A lower bound worked in full for oxazole (C₃H₃NO), (4e, 4o)

The model geometry is planar Cs, with these bond lengths in Å: C1–C2 1.36; C1–N 1.37; C2–O 1.35; C3–O 1.34; C3–N 1.29; C1–H1 1.07; C2–H2 1.07; C3–H3 1.07. Angles: N–C1–C2 108°, O–C2–C1 108°, H1–C1–C2 130°, H2–C2–C1 134°, H3–C3–N 126°. H is the Coulomb Hamiltonian of 4 electrons in the 4 natural orbitals of a ¹A′ CASSCF/def2-SVP solution, with 16 inner orbitals (14 a′, 2 a″) kept full.

Orbitals (Cs labels; main atomic weights):
1 (a′): σ(C3–O); O 2p 60%, C3 2p 25%
2 (a″): π(C3–N); N 2p 51%, C3 2p 42%
3 (a″): π*(C3–N); C3 2p 50%, N 2p 40%
4 (a′): σ*(C3–O); C3 2p 36%, O 2p 23%, C3 2s 20%

With E_pq = Σ_σ a†_pσ a_qσ, and leaving out the constant energy of the nuclei and inner orbitals, H = Σ h_pq E_pq + ½ Σ (pq|rs)(E_pq E_rs − δ_qr E_ps). The integrals below, rounded to whole millihartrees (mEh), define this finite model, whose lower bounds say nothing about the continuum. Those not related to them by permutation symmetry are zero.
h₁₁ = −2419, h₂₂ = −1625, h₃₃ = −1353, h₄₄ = −1295, h₁₄ = −11, h₂₃ = −126
(11|11) = 806, (22|22) = 479, (33|33) = 515, (44|44) = 836, (11|22) = 356, (11|33) = 402, (11|44) = 788, (22|33) = 483, (22|44) = 390, (33|44) = 447
(12|12) = 8, (13|13) = 10, (14|14) = 210, (23|23) = 142, (24|24) = 12, (34|34) = 22
(11|14) = −97, (11|23) = 86, (12|13) = 8, (12|24) = 9, (12|34) = 12, (13|24) = 10, (13|34) = 12, (14|22) = 60, (14|23) = 29, (14|33) = 63, (14|44) = −62, (22|23) = −34, (23|33) = −15, (23|44) = 106, (24|34) = 15

Enclose its lowest singlet energy E by a trial state and a certificate short enough to check.

Energy bounds are rounded outwards (lower ones down, upper ones up), and floors on eigenvalues and the certificate's constant are rounded down. Gaps come from the printed energies.

The determinant Φ with occupations |2200⟩ has E₀ = 2h₁₁ + 2h₂₂ + (11|11) + (22|22) + 4(11|22) − 2(12|12) = −5395. These orthogonal functions have its spin:
E₃₂²Φ/2, with coupling to Φ (23|23) = 142, lies −2h₂₂ + 2h₃₃ − (22|22) + (33|33) − 4(11|22) + 4(11|33) + 2(12|12) − 2(13|13) = 760 above it
E₄₁²Φ/2, with coupling to Φ (14|14) = 210, lies −2h₁₁ + 2h₄₄ − (11|11) + (44|44) − 4(11|22) + 4(22|44) + 2(12|12) − 2(24|24) = 2406 above it
E₃₁²E₄₂²Φ/4, with coupling to Φ 0
On Φ and these, H − E₀ has the lower triangle [0; 142, 760; 210, 0, 2406; 0, 210, 142, 3194]. The coefficients 1, −0.18, −0.09, 0.02 give E ≤ −5395 − 45.553/1.0409 ≤ −5438.76. Full CI, which is numerically exact, gives E ≤ −5439.961, so the correlation energy E₀ − E is 44.961 mEh.

On 4 electrons, H is a sum over pairs of K = (h + h′)/3 + v, where h and h′ act on the pair's two electrons and v is their repulsion. A singlet has on average 3 singlet and 3 triplet pairs. Each costs at least K's lowest eigenvalue for its spin (the D condition). The normalized pair 11 has 2×(−2419)/3 + 806 = −806.7, and 12 has (−2419 − 1625)/3 + 356 ± 8. Here are K's blocks, as rounded lower triangles, each with a floor on its eigenvalues that was proved by exact elimination.
Singlet 11, 14, 22, 23, 33, 44: [−806.7; −142.4, −240.0; 8.0, 12.7, −604.3; 11.3, 22.0, −107.5, −367.7; 10.0, 17.0, 142.0, −80.6, −387.0; 210.0, −92.9, 12.0, 21.2, 22.0, −27.3] ≥ −881.7
Singlet 12, 13, 24, 34: [−984.0; 52.0, −845.3; 65.3, 41.0, −571.3; 39.0, 71.3, 79.0, −413.7] ≥ −1007.3
Triplet 12, 13, 24, 34: [−1000.0; 36.0, −865.3; −47.3, −17.0, −595.3; −19.0, −47.3, 49.0, −457.7] ≥ −1013.3
Triplet 14, 23: [−660.0; 2.0, −651.7] ≥ −660.5
So E ≥ −3×1007.3 − 3×1013.3 = −6061.8, a gap of 1383% of the correlation energy.

Holes give the Q condition. The full shell has the Fock elements F₁₁ = −2419 + 806 + 2×356 − 8 + 2×402 − 10 + 2×788 − 210 = 1251, F₂₂ = −1625 + 479 + 2×356 − 8 + 2×483 − 142 + 2×390 − 12 = 1150, F₃₃ = −1353 + 515 + 2×402 − 10 + 2×483 − 142 + 2×447 − 22 = 1652, F₄₄ = −1295 + 836 + 2×788 − 210 + 2×390 − 12 + 2×447 − 22 = 2547, F₁₄ = 55 and F₂₃ = 186, and the energy tr(h + F) = −92. Its 4 holes have −F for h and the same repulsion, and form 3 singlet and 3 triplet pairs.
Singlet 11, 14, 22, 23, 33, 44: [−28.0; −163.1, −268.0; 8.0, 12.7, −287.7; 11.3, 22.0, −135.8, −309.0; 10.0, 17.0, 142.0, −108.9, −586.3; 210.0, −113.6, 12.0, 21.2, 22.0, −862.0] ≥ −923.3
Singlet 12, 13, 24, 34: [−436.3; 32.0, −555.7; 50.7, 41.0, −830.3; 39.0, 56.7, 59.0, −930.7] ≥ −961.4
Triplet 12, 13, 24, 34: [−452.3; 16.0, −575.7; −32.7, −17.0, −854.3; −19.0, −32.7, 29.0, −974.7] ≥ −983.5
Triplet 14, 23: [−688.0; 2.0, −593.0] ≥ −688.1
So E ≥ −92 − 3×961.4 − 3×983.5 = −5926.7, a gap of 1083%.

Subtracting squares first does better. Let γ_pq = ⟨E_pq⟩ and Γ_pq,rs = Σ_στ ⟨a†_pσ a†_qτ a_sτ a_rσ⟩ = Γ_qp,sr = Γ_rs,pq in a real state, so that ⟨H⟩ = Σ h_pq γ_pq + ½ Σ (pr|qs) Γ_pq,rs. ‖B‖² is ⟨B†B⟩ summed over any spin components, P†_pq = a†_p↑a†_q↓ + a†_q↑a†_p↓ (one term if p = q), and σ_pq = a†_p σ a_q with Pauli's matrices.
s₁ = ‖P†₂₂ − 0.25P†₂₃ + 0.18P†₃₃‖² = 1.1574 − 1.0625γ₂₂ − 0.0949γ₃₃ + 0.59γ₂₃ + 0.5Γ₂₂,₂₂ + 0.0625Γ₂₃,₂₃ + 0.0625Γ₂₃,₃₂ + 0.0162Γ₃₃,₃₃ − 0.5Γ₂₂,₂₃ + 0.18Γ₂₂,₃₃ − 0.09Γ₂₃,₃₃
s₂ = ‖P†₁₁ − 0.85P†₁₄ + 0.08P†₄₄‖² = 2.4514 − 1.7225γ₁₁ − 0.7289γ₄₄ + 1.836γ₁₄ + 0.5Γ₁₁,₁₁ + 0.7225Γ₁₄,₁₄ + 0.7225Γ₁₄,₄₁ + 0.0032Γ₄₄,₄₄ − 1.7Γ₁₁,₁₄ + 0.08Γ₁₁,₄₄ − 0.136Γ₁₄,₄₄
s₃ = ‖P†₁₄ + 0.11P†₂₂‖² = 2.0121 − γ₁₁ − 0.0121γ₂₂ − γ₄₄ + Γ₁₄,₁₄ + Γ₁₄,₄₁ + 0.00605Γ₂₂,₂₂ + 0.22Γ₁₄,₂₂
s₄ = ‖σ₁₄ − 0.09σ₄₁ − 0.02σ₃₂ − 0.01σ₂₃‖² = 0.0243γ₁₁ + 0.0012γ₂₂ + 0.0003γ₃₃ + 3γ₄₄ − 2.0162Γ₁₄,₁₄ − 1.0081Γ₁₄,₄₁ − 0.001Γ₂₃,₂₃ − 0.0005Γ₂₃,₃₂ + 0.54Γ₁₁,₄₄ + 0.0764Γ₁₂,₃₄ + 0.0382Γ₁₂,₄₃ + 0.0328Γ₁₃,₂₄ + 0.0164Γ₁₃,₄₂ − 0.0012Γ₂₂,₃₃
s₅ = ‖E₁₄ + 0.09E₄₁ + 0.06E₃₂ + 0.05E₂₃‖² = 0.0081γ₁₁ + 0.0036γ₂₂ + 0.0025γ₃₃ + γ₄₄ + 1.0081Γ₁₄,₄₁ + 0.0061Γ₂₃,₃₂ + 0.18Γ₁₁,₄₄ + 0.129Γ₁₂,₄₃ + 0.1108Γ₁₃,₄₂ + 0.006Γ₂₂,₃₃
s₆ = ‖P†₁₁ + 0.5P†₂₂‖² = 1.25 − γ₁₁ − 0.25γ₂₂ + 0.5Γ₁₁,₁₁ + 0.125Γ₂₂,₂₂ + 0.5Γ₁₁,₂₂
s₇ = ‖E₁₂ + 0.94E₁₃‖² = γ₂₂ + 0.8836γ₃₃ + 1.88γ₂₃ + Γ₁₂,₂₁ + 0.8836Γ₁₃,₃₁ + 1.88Γ₁₂,₃₁
s₈ = ‖σ₂₂ − 0.55σ₁₄‖² = 3γ₂₂ + 0.9075γ₄₄ − 0.605Γ₁₄,₁₄ − 0.3025Γ₁₄,₄₁ − 3Γ₂₂,₂₂ + 2.2Γ₁₂,₂₄ + 1.1Γ₁₂,₄₂
s₉ = ‖E₂₃ + 0.18E₃₂ − 0.07E₁₄ + 0.04E₄₁‖² = 0.0016γ₁₁ + 0.0324γ₂₂ + γ₃₃ + 0.0049γ₄₄ + 0.0065Γ₁₄,₄₁ + 1.0324Γ₂₃,₃₂ − 0.0056Γ₁₁,₄₄ + 0.0548Γ₁₂,₄₃ − 0.1256Γ₁₃,₄₂ + 0.36Γ₂₂,₃₃

In ⟨H⟩ − 416s₁ − 168s₂ − 112.1s₃ − 212s₄ − 356s₅ − 10.8s₆ − 7.6s₇ − 6.7s₈ − 8s₉, these coefficients change:
constant: −1.1574×416 − 2.4514×168 − 2.0121×112.1 − 1.25×10.8 ≥ −1132.38
γ₁₁: −2419 + 1.7225×168 + 112.1 − 0.0243×212 − 0.0081×356 + 10.8 − 0.0016×8 ≈ −2014.77
γ₂₂: −1625 + 1.0625×416 + 0.0121×112.1 − 0.0012×212 − 0.0036×356 + 0.25×10.8 − 7.6 − 3×6.7 − 0.0324×8 ≈ −1208.44
γ₃₃: −1353 + 0.0949×416 − 0.0003×212 − 0.0025×356 − 0.8836×7.6 − 8 ≈ −1329.19
γ₄₄: −1295 + 0.7289×168 + 112.1 − 3×212 − 356 − 0.9075×6.7 − 0.0049×8 ≈ −2058.56
γ₁₄: −22 − 1.836×168 ≈ −330.45
γ₂₃: −252 − 0.59×416 − 1.88×7.6 ≈ −511.73
Γ₁₁,₁₁: 403 − 0.5×168 − 0.5×10.8 = 313.6
Γ₁₂,₂₁: 8 − 7.6 = 0.4
Γ₁₃,₃₁: 10 − 0.8836×7.6 ≈ 3.28
Γ₁₄,₁₄: 788 − 0.7225×168 − 112.1 + 2.0162×212 + 0.605×6.7 ≈ 986.01
Γ₁₄,₄₁: 210 − 0.7225×168 − 112.1 + 1.0081×212 − 1.0081×356 + 0.3025×6.7 − 0.0065×8 ≈ −166.67
Γ₂₂,₂₂: 239.5 − 0.5×416 − 0.00605×112.1 − 0.125×10.8 + 3×6.7 ≈ 49.57
Γ₂₃,₂₃: 483 − 0.0625×416 + 0.001×212 ≈ 457.21
Γ₂₃,₃₂: 142 − 0.0625×416 + 0.0005×212 − 0.0061×356 − 1.0324×8 ≈ 105.68
Γ₃₃,₃₃: 257.5 − 0.0162×416 ≈ 250.76
Γ₄₄,₄₄: 418 − 0.0032×168 ≈ 417.46
Γ₁₁,₁₄: −194 + 1.7×168 = 91.6
Γ₁₁,₂₂: 8 − 0.5×10.8 = 2.6
Γ₁₁,₄₄: 210 − 0.08×168 − 0.54×212 − 0.18×356 + 0.0056×8 ≈ 18.04
Γ₁₂,₂₄: 18 − 2.2×6.7 = 3.26
Γ₁₂,₃₁: 16 − 1.88×7.6 ≈ 1.71
Γ₁₂,₃₄: 20 − 0.0764×212 ≈ 3.8
Γ₁₂,₄₂: 120 − 1.1×6.7 = 112.63
Γ₁₂,₄₃: 58 − 0.0382×212 − 0.129×356 − 0.0548×8 ≈ 3.54
Γ₁₃,₂₄: 24 − 0.0328×212 ≈ 17.05
Γ₁₃,₄₂: 58 − 0.0164×212 − 0.1108×356 + 0.1256×8 ≈ 16.08
Γ₁₄,₂₂: 18 − 0.22×112.1 ≈ −6.66
Γ₁₄,₄₄: −124 + 0.136×168 ≈ −101.15
Γ₂₂,₂₃: −68 + 0.5×416 = 140
Γ₂₂,₃₃: 142 − 0.18×416 + 0.0012×212 − 0.006×356 − 0.36×8 ≈ 62.36
Γ₂₃,₃₃: −30 + 0.09×416 = 7.44
Sharing each, unrounded, among its equal moments gives new integrals, and a new K.
Singlet 11, 14, 22, 23, 33, 44: [−715.98; −13.12, −538.44; 2.60, −4.71, −706.48; 11.31, 22.00, −21.62, −282.99; 10.00, 16.97, 62.36, −115.35, −384.61; 18.04, −149.41, 12.00, 21.21, 22.00, −537.45] ≥ −718.51
Singlet 12, 13, 24, 34: [−718.00; 1.57, −709.37; 2.87, 16.56, −687.00; 3.67, 19.93, 35.71, −660.25] ≥ −718.29
Triplet 12, 13, 24, 34: [−718.80; −0.14, −715.94; 0.39, 0.48, −711.00; 0.13, 4.07, 5.71, −704.25] ≥ −718.84
Triplet 14, 23: [−205.10; 2.00, −494.34] ≥ −494.36
So E ≥ −1132.38 − 3×718.51 − 3×718.84 = −5444.43, a gap of 9.9%, and with the short trial state −5444.43 ≤ E ≤ −5438.76.

What each square buys, with the weights optimized afresh each time:
square | E ≥ with those up to it | E ≥ with all but it
s₁ | −5695 | −5683
s₂ | −5629.2 | −5605.0
s₃ | −5491.5 | −5518.8
s₄ | −5479.9 | −5475.7
s₅ | −5466.4 | −5464.5
s₆ | −5456.8 | −5454.7
s₇ | −5451.5 | −5456.0
s₈ | −5444.2 | −5451.4
s₉ | −5444.0 | −5444.2

A semidefinite program over all squares of aa, a†a† and a†a (DQG) certifies −5441.038 (a gap of 2.4%, in 0.07 s). Adding T1 and T2′, the sums of two squares of cubic operators whose three-electron terms cancel, gives −5439.965 (a gap of 0.0089%, in 0.2 s).